Moment hierarchy for the spin-1/2 Heisenberg model on the rectangular lattice, J = (0.3, 1)

Spins 1/2 sit on the infinite rectangular lattice (a square lattice of coupled chains). Its 2D cell has one site (A), and A(1,0) is A shifted by (1,0) cells. Each cell's two bonds form two symmetry classes:
class 1, J₁ = 0.3: A–A(1,0) (making chains)
class 2, J₂ = 1: A–A(0,1) (making chains)
H = Σ J Sᵢ·Sⱼ counts each bond once, with ħ = 1. Bound the ground-state energy per site, e.

Bounds and proved ranges are rounded outwards (lower ends down, upper ends up), and a tiny safety margin can shift even round values. Gaps and percentages come from the printed numbers.

Let c₁, c₂ be the means of ⟨S·S⟩ over each class. Then e = 0.3 c₁ + c₂. Squares give a first bound. Their four-spin terms cancel by S×S = iS, and an unbonded pair is given its extreme S·S.
Let S be A's spin, and L₁ the sum over A(1,0), A(−1,0) and L₂ the sum over A(0,1), A(0,−1). For U = −2.15 S − 0.12 L₁ − 0.5 L₂ + iS×(0.24 L₁ + L₂) and V = 1.07 + S·(0.24 L₁ + L₂),
  0 ≤ U†·U + V² = 4.611775 + 1.9464 S·L₁ + 6.59 S·L₂ + 0.0576 L₁² + 0.48 L₁·L₂ + L₂².
On average S·L₁ = 2c₁, S·L₂ = 2c₂, L₁² ≤ 2, L₁·L₂ ≤ 1 and L₂² ≤ 2, so 3.8928 c₁ + 13.18 c₂ ≥ −7.206975.
Multiplying by 0.07587 gives e ≥ −0.5468 + R, with the remainder R = 0.00466 c₁ + 0.00004 c₂ (rounded away from zero). Since c₁ ≥ −3/4 and c₂ ≥ −3/4, R ≥ −0.00353. So e ≥ −0.5504.

Any state bounds e from above. These repeat a unit along the given cell vectors, perhaps with commuting or disjoint gates on top, so that interval arithmetic can evaluate them on the infinite lattice.
optimized unit | repeated by | e ≤
two unentangled spins | (1,1) (1,−1) | −0.325 + 10⁻⁶
two spins with 4 commuting gates exp(−iθSᶻSᶻ), one a bond, in local axes | (1,1) (1,−1) | −0.4535
one 14-site cluster | (4,−2) (1,3) | −0.4539
one 14-site cluster joined by one 4-site and one 3-site gate | (3,1) (2,−4) | −0.4637

The matrix ⟨P†Q⟩ over any list of operators is positive semidefinite in every state. A ground state averaged over symmetries keeps its energy, so entries can be equated under translations and 4 point operations, and many vanish or coincide by spin symmetries and time reversal. Optimizing over the remaining entries, or moments, is a semidefinite program, whose dual certificate is verified in interval arithmetic. The list is centred on A, with 1 included, and reach is the sum of an operator's sites' distances from the centre, in bonds. For example, with A, A(1,0), A(0,1) as sites 0 to 2, the matrix's real part, summed over components, includes
P \ Q | S₀ | S₁ | S₂ | iS₀×S₁ | iS₀×S₂
S₀ | 3/4 | c₁ | c₂ | −c₁ | −c₂
S₁ | c₁ | 3/4 | ⟨S₁·S₂⟩ | c₁ | 0
S₂ | c₂ | ⟨S₁·S₂⟩ | 3/4 | 0 | c₂
iS₀×S₁ | −c₁ | c₁ | 0 | 3/8 − (1/2)c₁ | (1/2)⟨S₁·S₂⟩
iS₀×S₂ | −c₂ | 0 | c₂ | (1/2)⟨S₁·S₂⟩ | 3/8 − (1/2)c₂

rung | operators added (how many) | moments | e ≥ | relative gap to −0.4637 | uncertified c₁, c₂ | seconds
1 | Sᵢ to reach 1 (5) | 5 | −0.9751 | 110% | −0.75, −0.75 | <0.1
2 | Sᵢ to reach 6 (85) | 90 | −0.9751 | 110% | −0.75, −0.75 | <0.1
3 | Sᵢ·Sⱼ on bonds to reach 7 (64) | 183 | −0.6596 | 42% | −0.41, −0.54 | 0.1
4 | Sᵢ×Sⱼ on bonds to reach 7 (64) | 366 | −0.5071 | 9.4% | −0.21, −0.45 | 0.4
5 | rank-2 SᵢSⱼ on bonds to reach 7 (64) | 366 | −0.5071 | 9.4% | −0.21, −0.45 | 0.4
6 | products of spins two steps apart to reach 4 (138) | 991 | −0.5012 | 8.1% | −0.20, −0.44 | 1
7 | three-spin products to reach 3 (72) | 1391 | −0.4923 | 6.2% | −0.19, −0.43 | 3
8 | Sᵢ to reach 7 (113); Sᵢ·Sⱼ on bonds to reach 15 (256); Sᵢ×Sⱼ on bonds to reach 11 (144); rank-2 SᵢSⱼ on bonds to reach 15 (256); products of spins two steps apart to reach 8 (474); three-spin products to reach 5 (136) | 5238 | −0.4896 | 5.6% | −0.19, −0.43 | 100
Rank 2 is the symmetric traceless part of the tensor product, and pairs two steps apart get all three products. Three-spin products live on connected triples, as Sᵢ(Sⱼ·Sₖ) and Sᵢ·(Sⱼ×Sₖ). The levels of a two-arm star require 2c₂ ≥ −1, but rungs 1, 2 and 3 have −1.50, −1.50 and −1.08. Rung 4 has −0.90.

Starting from rung 7's −0.4923, each group of operators is either dropped or extended by one shell, and the extensions' gains were used to choose rung 8:
operators | e ≥ if dropped | next reach (how many) | moments | e ≥ if extended
Sᵢ | −0.4971 | 7 (113) | 1565 | −0.4923
Sᵢ·Sⱼ on bonds | −0.4924 | 9 (100) | 1500 | −0.4923
Sᵢ×Sⱼ on bonds | −0.4984 | 9 (100) | 1607 | −0.4918
rank-2 SᵢSⱼ on bonds | −0.4923 | 9 (100) | 1716 | −0.4923
products of spins two steps apart | −0.4952 | 6 (282) | 1901 | −0.4917
three-spin products | −0.5012 | 4 (88) | 1514 | −0.4923
Dropping three-spin products costs most, 0.0089 or 31% of that rung's gap. Adding Sᵢ·Sⱼ on bonds gained 0.3155 at first, but only 0.0001 of that is lost by dropping them now.

Rung 8 raises the −0.5504 worked out above to −0.4896, with a separate certificate that isn't printed. So −0.4896 ≤ e ≤ −0.4637, which is 0.1387 to 0.1646 below the unentangled state's −0.325. Quantum Monte Carlo on 900 sites at temperature 1/40 gives an uncertified −0.4773 ± 0.0001, 47% of the way from the lower bound to the upper. Minimizing and maximizing a mean under rung 7 and e ≤ −0.4637 bounds it too.
symmetry-averaged mean | rung 8, uncertified | best trial state | proved range
c₁ | −0.193 | −0.127 | −0.321 to −0.036
c₂ | −0.432 | −0.426 | −0.453 to −0.367
S·S on A–A(1,1) (2 steps) | 0.155 | not run | 0.022 to 0.226
S·S on A–A(2,0) (2 steps) | 0.117 | not run | −0.181 to 0.222
S·S on A–A(2,1) (3 steps) | −0.119 | not run | −0.261 to 0.180
S·S on A–A(1,2) (3 steps) | −0.143 | not run | −0.259 to 0.015
S·S on A–A(2,2) (4 steps) | 0.120 | not run | not run

At other values of the spin S, rung 7 and a state with commuting gates, its repeating unit and angles chosen afresh for each row, give these bounds, beside the rung's uncertified means, all divided by S²:
S | e/S² ≥ | e/S² ≤ | relative gap | c₁ | c₂ | S·S on A–A(1,1)
1 | −1.6080 | −1.5313 | 5.0% | −0.89 | −1.34 | 0.78
3/2 | −1.4962 | −1.4492 | 3.2% | −0.94 | −1.22 | 0.86
2 | −1.4438 | −1.4101 | 2.4% | −0.96 | −1.16 | 0.90
5/2 | −1.4134 | −1.3872 | 1.9% | −0.97 | −1.12 | 0.92
3 | −1.3936 | −1.3722 | 1.6% | −0.97 | −1.10 | 0.93